Weighted clusters for the spin-1/2 Heisenberg model in a field on the columnar dimer square lattice, J = (1, 0.8, 0.3), h = 1.2

Spins 1/2 sit on the infinite columnar dimer square lattice. Its 2D cell has two sites (A1, A2), and A2(−1,0) is A2 shifted by (−1,0) cells. Each cell's four bonds form three symmetry classes:
class 1, J₁ = 1: A1–A2 (making dimers)
class 2, J₂ = 0.8: A1–A2(−1,0) (making dimers)
class 3, J₃ = 0.3: A1–A1(0,1), A2–A2(0,1) (making chains)
H = Σ J Sᵢ·Sⱼ − h Σ Sᶻᵢ counts each bond once, with h = 1.2 and ħ = 1. Bound the ground-state energy per site, e.

Bounds are rounded outwards (lower ones down, upper ones up). Unless stated otherwise, gaps and percentages come from the printed numbers.

Let c₁, c₂, c₃ be the means of ⟨S·S⟩ over each class and m that of ⟨Sᶻ⟩ over the sites. Then e = 0.5 c₁ + 0.4 c₂ + 0.3 c₃ − 1.2 m. Let each bond take the field 0.5 |J| from each end. One bond splits by its total Sᶻ, with levels −0.75, 0.25, −0.25, 0.75 in class 1; −0.6, 0.2, −0.2, 0.6 in class 2; −0.225, 0.075, −0.075, 0.225 in class 3. Term by term, e ≥ −(1/2) × 0.75 − (1/2) × 0.6 − 0.225 = −0.9000.

Any state bounds e from above. These repeat a unit along the given cell vectors, perhaps with commuting or disjoint gates on top, so that interval arithmetic can evaluate them on the infinite lattice.
optimized unit | repeated by | e ≤
four unentangled spins | (1,0) (0,2) | −0.45 + 10⁻⁶
four spins with 8 commuting gates exp(−iθSᶻSᶻ), one a bond, in local axes | (1,0) (0,2) | −0.5148
two 12-site clusters | (2,−4) (1,4) | −0.5158
one 16-site cluster joined by four 4-site gates | (2,0) (0,4) | −0.5273

For Anderson's cluster bound, spread one cell's total couplings, 1 for c₁, 0.8 for c₂, 0.6 for c₃ and −2.4 for m, over the matching terms in a cluster, to make an operator W. Averaged over its symmetry copies, ⟨W⟩ = 2e in the ground state, so e ≥ λ/2 for its lowest eigenvalue λ. The weights can be tuned, and other terms added with weights that cancel over equivalent places, since neither changes that average. These are five of 38 clusters tried with tuned weights, each the best trade-off of bound and simplicity in its size range, except IV, picked as a weaker contrast:
I, A1 with its four neighbours and two further sites: A1, A2(−1,0), A2, A1(−1,0), A1(1,0), A1(0,1), A1(0,−1)
II, A1 with its four neighbours and four further sites: A1, A2(−1,0), A2, A1(−1,0), A1(1,0), A1(0,1), A1(0,−1), A2(0,1), A2(0,−1)
III, A1 with its four neighbours and seven further sites: A1, A2(−1,0), A2, A1(−1,0), A1(1,0), A1(0,1), A1(0,−1), A2(−1,1), A2(−1,−1), A2(0,1), A2(0,−1), A2(1,0)
IV, a square with its eight neighbours: A1, A1(0,1), A2(−1,1), A2(−1,0), A1(0,−1), A1(0,2), A2(−1,−1), A2(−1,2), A2, A1(−1,0), A2(0,1), A1(−1,1)
V, a class-2 bond with its six neighbours and six further sites: A1, A2(−1,0), A2, A1(−1,0), A1(1,0), A2(−2,0), A1(0,1), A1(0,−1), A2(−1,1), A2(−1,−1), A2(0,1), A2(0,−1), A1(−1,1), A1(−1,−1)

The table has certified lower bounds on e, with the number of free weights in brackets. The gap is from a row's best bound to the best trial state's energy, relative to that energy's magnitude, 0.5273.
cluster | sites | bonds by class | equal weights | tuned weights | added pair terms | added three-site terms | gap | seconds
I | 7 | 2+2+2 | −0.6913 | −0.5698 (7) | −0.5661 (17) | −0.5659 (33) | 7.3% | 1
II | 9 | 4+2+4 | −0.6240 | −0.5624 (10) | −0.5561 (32) | −0.5543 (116) | 5.1% | 6
III | 12 | 5+4+6 | −0.6290 | −0.5538 (15) | −0.5476 (63) | not run | 3.8% | 19
IV | 12 | 4+4+8 | −0.5962 | −0.5577 (5) | −0.5519 (17) | −0.5499 (73) | 4.3% | 13
V | 14 | 6+5+8 | −0.6046 | −0.5487 (8) | −0.5437 (32) | not run | 3.1% | 13
On V, tuned weights close 72% of the gap from −0.6046 and added pair terms 6.5%.

Number the sites of V from 1 to 14. Each row's terms share its weight evenly.
for | terms | equal weight | mean in a ground state of that W | tuned weight
c₁ | 1–3, 2–4 | 1/3 | −0.498 | 0.74
c₁ | 7–11, 8–12, 9–13, 10–14 | 2/3 | −0.186 | 0.26
c₂ | 1–2 | 0.16 | −0.128 | 0.43
c₂ | 3–5, 4–6 | 0.32 | −0.317 | 0.2
c₂ | 7–9, 8–10 | 0.32 | −0.559 | 0.17
c₃ | 1–7, 1–8, 2–9, 2–10 | 0.3 | −0.134 | 0.46
c₃ | 3–11, 3–12, 4–13, 4–14 | 0.3 | −0.214 | 0.14
m | 1, 2 | −12/35 | 0.237 | −1.06
m | 3, 4 | −12/35 | −0.115 | −0.57
m | 5, 6 | −12/35 | 0.419 | −0.09
m | 7, 8, 9, 10 | −24/35 | 0.078 | −0.49
m | 11, 12, 13, 14 | −24/35 | 0.401 | −0.19
Equal weights let m be −0.115 on site 3 but 0.419 on the equivalent site 5. Tuning gives these two terms the weights −0.29 and −0.045, and both means become 0.157 in a mixture of the tuned W's lowest states. For total Sᶻ = 1, 2, 3, 4, 5, W's lowest levels are −1.0828, −1.0973, −1.0973, −1.0727, −1.0215, and no other sector goes below the least of them. With these rounded weights, interval Cholesky factorization proves W ≥ −1.0974, so e ≥ −0.5487.

That optimum still tells apart operators that the lattice makes equivalent. Added terms equalize the sets (a), (b) and (c) in turn, each the best of up to four tried, using four of the 24 further free weights.
set | added terms | mean just before its turn | weight
(a) | SˣSˣ + SʸSʸ on 1–9, 1–10, 2–7, 2–8 | 0.146 | −0.135
(a) | SˣSˣ + SʸSʸ on 5–11, 5–12, 6–13, 6–14 | 0.217 | 0.135
(b) | SˣSˣ + SʸSʸ on 7–8, 9–10 | 0.158 | −0.047
(b) | SˣSˣ + SʸSʸ on 11–12, 13–14 | 0.212 | 0.047
(c) | SˣSˣ + SʸSʸ on 1–4, 2–3 | 0.176 | −0.087
(c) | SˣSˣ + SʸSʸ on 1–5, 2–6 | 0.179 | 0.015
(c) | SˣSˣ + SʸSʸ on 7–13, 8–14, 9–11, 10–12 | 0.206 | 0.072
The twelve earlier weights are now 0.724, 0.276, 0.371, 0.225, 0.204, 0.405, 0.195, −0.985, −0.623, −0.076, −0.546, −0.17. With this rounding, W ≥ −1.0889, so e ≥ −0.5445, a gain of 0.0042. With unrounded weights, the three steps bring 66%, 21% and 13% of the gain. The table's −0.5437 comes from a separate certificate, with all 32 free weights tuned to seven decimals.

The best lower bound is the table's entry for V with added pair terms, whose certificate isn't printed. So −0.5437 ≤ e ≤ −0.5273, which is 0.0773 to 0.0937 below the unentangled state's −0.45. Diagonalizing 16 sites with periods (2,0) (0,4) gives an uncertified −0.5400.
uncertified mean | optimum of cluster V | best trial state | difference × coefficient in e
c₁ | −0.3409 | −0.3287 | 0.0061
c₂ | −0.3035 | −0.2787 | 0.0099
c₃ | −0.1717 | −0.1549 | 0.0050
m | 0.1669 | 0.1709 | −0.0048
The last column adds up to 0.0162, which differs from cluster V's gap of 0.0164 owing to rounding.

Retuning cluster III, without added terms, at other values of h gives these bounds, beside its uncertified means:
h | e ≥ | c₁ | c₂ | c₃ | m
0.45 | −0.4757 | −0.48 | −0.37 | −0.22 | 0.05
0.7 | −0.4929 | −0.44 | −0.37 | −0.22 | 0.08
0.95 | −0.5175 | −0.40 | −0.35 | −0.21 | 0.12
1.45 | −0.5982 | −0.29 | −0.27 | −0.17 | 0.20
1.7 | −0.6572 | −0.22 | −0.21 | −0.14 | 0.25
2.2 | −0.8168 | 0.07 | 0.07 | 0.07 | 0.41
Used as a trial state at another h, the original ground state has energy e + (−m)(h − 1.2), which can't be below that row's bound. Since e ≤ −0.5273, h = 1.7 gives m ≤ (−0.6572 + 0.5273)/(−0.5) ≤ 0.260 and h = 0.45 gives m ≥ (−0.4757 + 0.5273)/0.75 ≥ 0.068.